Contact forces on a line: energy bounds for ABC with masses 3 : 1 : 2

Particles on a continuous line, at zero total momentum, have H = Σpᵢ²/2mᵢ − Σgᵢⱼ δ(xᵢ − xⱼ), with ħ = 1, masses m_A = 3, m_B = 1 and m_C = 2, and couplings g_AC = 2, g_BC = 4 and g_AB = 1, 2 or 5. Bound the bottom E of the spectrum of ABC, and test its stability.

Bounds given as decimals are rounded outwards (lower ones down, upper ones up), and decimal values of ε down. Percentages come from the printed numbers.

Pairs. If the kinetic energy is shared out as Σaᵢⱼpᵢⱼ², with pᵢⱼ conjugate to xᵢ − xⱼ, each attractive pair contributes at least −g²/4a. With μ the reduced mass, the naive a = 1/(4μ) drops the pairs' overall motion, and Hall and Post's a = (mᵢ + mⱼ)/(2μΣm) does not. Their optimized version also mixes spectators' momenta into each pᵢⱼ (particles are numbered alphabetically). Percentages are gaps to the best upper bound, relative to its size.
For g_AB = 1, the attractive pairs AB, AC and BC get a = (1/3, 5/24, 3/8) and E ≥ −3/4 − 24/5 − 32/3 = −973/60 (67%), or a = (4/9, 25/72, 3/8) and E ≥ −9/16 − 72/25 − 32/3 ≥ −14.110 (45%). With p₁₂ = (p₁ − p₂)/2 + (1/32)p₃, p₁₃ = (p₁ − p₃)/2 − (2/11)p₂ and p₂₃ = (p₂ − p₃)/2 − (5/24)p₁, the shares can be a = (0.18409, 0.31958, 0.66568), rounded down, and E ≥ −10.497 (8.1%).
For g_AB = 2, the attractive pairs AB, AC and BC get a = (1/3, 5/24, 3/8) and E ≥ −3 − 24/5 − 32/3 = −277/15 (54%), or a = (4/9, 25/72, 3/8) and E ≥ −9/4 − 72/25 − 32/3 ≥ −15.80 (32%). With p₁₂ = (p₁ − p₂)/2 + (1/16)p₃, p₁₃ = (p₁ − p₃)/2 − (1/12)p₂ and p₂₃ = (p₂ − p₃)/2 − (1/7)p₁, the shares can be a = (0.3244, 0.2781, 0.5990), rounded down, and E ≥ −13.36 (11%).
For g_AB = 5, the attractive pairs AB, AC and BC get a = (1/3, 5/24, 3/8) and E ≥ −75/4 − 24/5 − 32/3 = −2053/60 (52%), or a = (4/9, 25/72, 3/8) and E ≥ −225/16 − 72/25 − 32/3 ≥ −27.61 (23%). With p₁₂ = (p₁ − p₂)/2 + (1/9)p₃, p₁₃ = (p₁ − p₃)/2 + (1/9)p₂ and p₂₃ = (p₂ − p₃)/2, the shares can be a = (0.5144, 0.2199, 0.4757), rounded down, and E ≥ −25.11 (12%).

Orderings. Cut space into the orderings of the particles, and split each contact's g into shares y and y′ for the two orderings that meet there. In one ordering, give the particles numbers u that step up by y from left to right. Completing the squares |∂ᵢΨ + 2mᵢuᵢΨ|², with Σmu shifted to 0, absorbs those shares and leaves the energy ε = −2[Σmu² − (Σmu)²/Σm], so E ≥ min ε. One choice is y = g/2. Another is Barta's, 2mᵢuᵢ = −∂ᵢ ln ψ for ψ = exp(−Σκᵢⱼ|xᵢ − xⱼ|) with κ = μg, and then ε is ψ's local energy. Mirror images are counted together.
For g_AB = 1, κ = 3/4 (AB), 12/5 (AC) and 8/3 (BC).
ordering | ε for y = g/2 | 2mu from ψ | its ε
ABC | −185/12 | −63/20, −23/12, 76/15 | −9.909
ACB | −41/3 | −63/20, −4/15, 41/12 | −7.509
BAC | −15/4 | −41/12, −33/20, 76/15 | −305/24
Halving is limited by ABC, where u = (0, 1/2, 5/2) and E ≥ −2[51/4 − (11/2)²/6] = −185/12 (59%). Barta's choice is limited by BAC, and gives E ≥ −305/24 (31%).
For g_AB = 2, κ = 3/2 (AB), 12/5 (AC) and 8/3 (BC).
ordering | ε for y = g/2 | 2mu from ψ | its ε
ABC | −65/3 | −39/10, −7/6, 76/15 | −289/30
ACB | −41/3 | −39/10, −4/15, 25/6 | −337/30
BAC | −17/3 | −25/6, −9/10, 76/15 | −457/30
Halving is limited by ABC, where u = (0, 1, 3) and E ≥ −2[19 − 7²/6] = −65/3 (81%). Barta's choice is limited by BAC, and gives E ≥ −457/30 (27%).
For g_AB = 5, κ = 15/4 (AB), 12/5 (AC) and 8/3 (BC).
ordering | ε for y = g/2 | 2mu from ψ | its ε
ABC | −593/12 | −123/20, 13/12, 76/15 | −13.31
ACB | −41/3 | −123/20, −4/15, 77/12 | −26.91
BAC | −197/12 | −77/12, 27/20, 76/15 | −27.31
Halving is limited by ABC, where u = (0, 5/2, 9/2) and E ≥ −2[187/4 − (23/2)²/6] = −593/12 (120%). Barta's choice is limited by BAC, and gives E ≥ −27.31 (22%).

Best shares. Maximizing min ε, with y + y′ ≥ g at each contact, is a convex problem, whose solution is rounded here. The last column compares its multipliers with the orderings' probabilities in the best one-term trial state, each rounded so that they add up to 1. For g_AB = 1:
ordering | y | ε | probability
ABC | −0.252, 2.093 | −9.763 | 0.288 / 0.294
ACB | 0.645, 1.907 | −9.770 | 0.382 / 0.412
BAC | 1.252, 1.355 | −9.771 | 0.330 / 0.294
So E ≥ −9.771, and with six decimals in y, E ≥ −9.768 (0.56%, 0.05 s).
For g_AB = 2:
ordering | y | ε | probability
ABC | 0.292, 1.896 | −12.06 | 0.278 / 0.306
ACB | 0.73, 2.104 | −12.05 | 0.370 / 0.381
BAC | 1.708, 1.27 | −12.06 | 0.352 / 0.313
So E ≥ −12.06, and with six decimals in y, E ≥ −12.054 (0.47%, 0.01 s).
For g_AB = 5:
ordering | y | ε | probability
ABC | 1.95, 1.06 | −22.68 | 0.283 / 0.331
ACB | 0.95, 2.94 | −22.70 | 0.326 / 0.304
BAC | 3.05, 1.05 | −22.72 | 0.391 / 0.365
So E ≥ −22.72, and with six decimals in y, E ≥ −22.70 (1.2%, 0.01 s).

Upper bounds. The state exp(−Σ c × gap between neighbours) is continuous if each rate c depends only on the two groups that the gap separates, and an ordering then has weight Π1/c, as does its mirror image.
For g_AB = 1, ψ has c = 63/20 (A|BC), 41/12 (B|AC) and 76/15 (C|AB), and the weighted mean of its unrounded ε gives E ≤ −9.621. Rates (3.5, 3.5, 4.9) give −9.673, and a sum of six such terms gives −9.714 (0.8 s).
For g_AB = 2, ψ has c = 39/10 (A|BC), 25/6 (B|AC) and 76/15 (C|AB), and the weighted mean of its ε gives E ≤ −11.91. Rates (4.2, 4.1, 5.1) give −11.961, and a sum of six such terms gives −11.998 (0.3 s).
For g_AB = 5, ψ has c = 123/20 (A|BC), 77/12 (B|AC) and 76/15 (C|AB), and the weighted mean of its unrounded ε gives E ≤ −22.09. Rates (6.6, 6, 5.5) give −22.33, and a sum of six such terms gives −22.44 (0.6 s).

Result. The same method bounds the fragments, whose energies are the break-up thresholds. For g_AB = 1, −9.768 ≤ E ≤ −9.714. The thresholds obey E(BC) ≥ −16/3, E(AC) ≥ −12/5 and E(AB) ≥ −3/8, so ABC is stable by at least 4.3. For g_AB = 2, −12.054 ≤ E ≤ −11.998. The thresholds obey E(BC) ≥ −16/3, E(AC) ≥ −12/5 and E(AB) ≥ −3/2, so ABC is stable by at least 6.6. For g_AB = 5, −22.70 ≤ E ≤ −22.44. The thresholds obey E(AB) ≥ −75/8, E(BC) ≥ −16/3 and E(AC) ≥ −12/5, so ABC is stable by at least 13.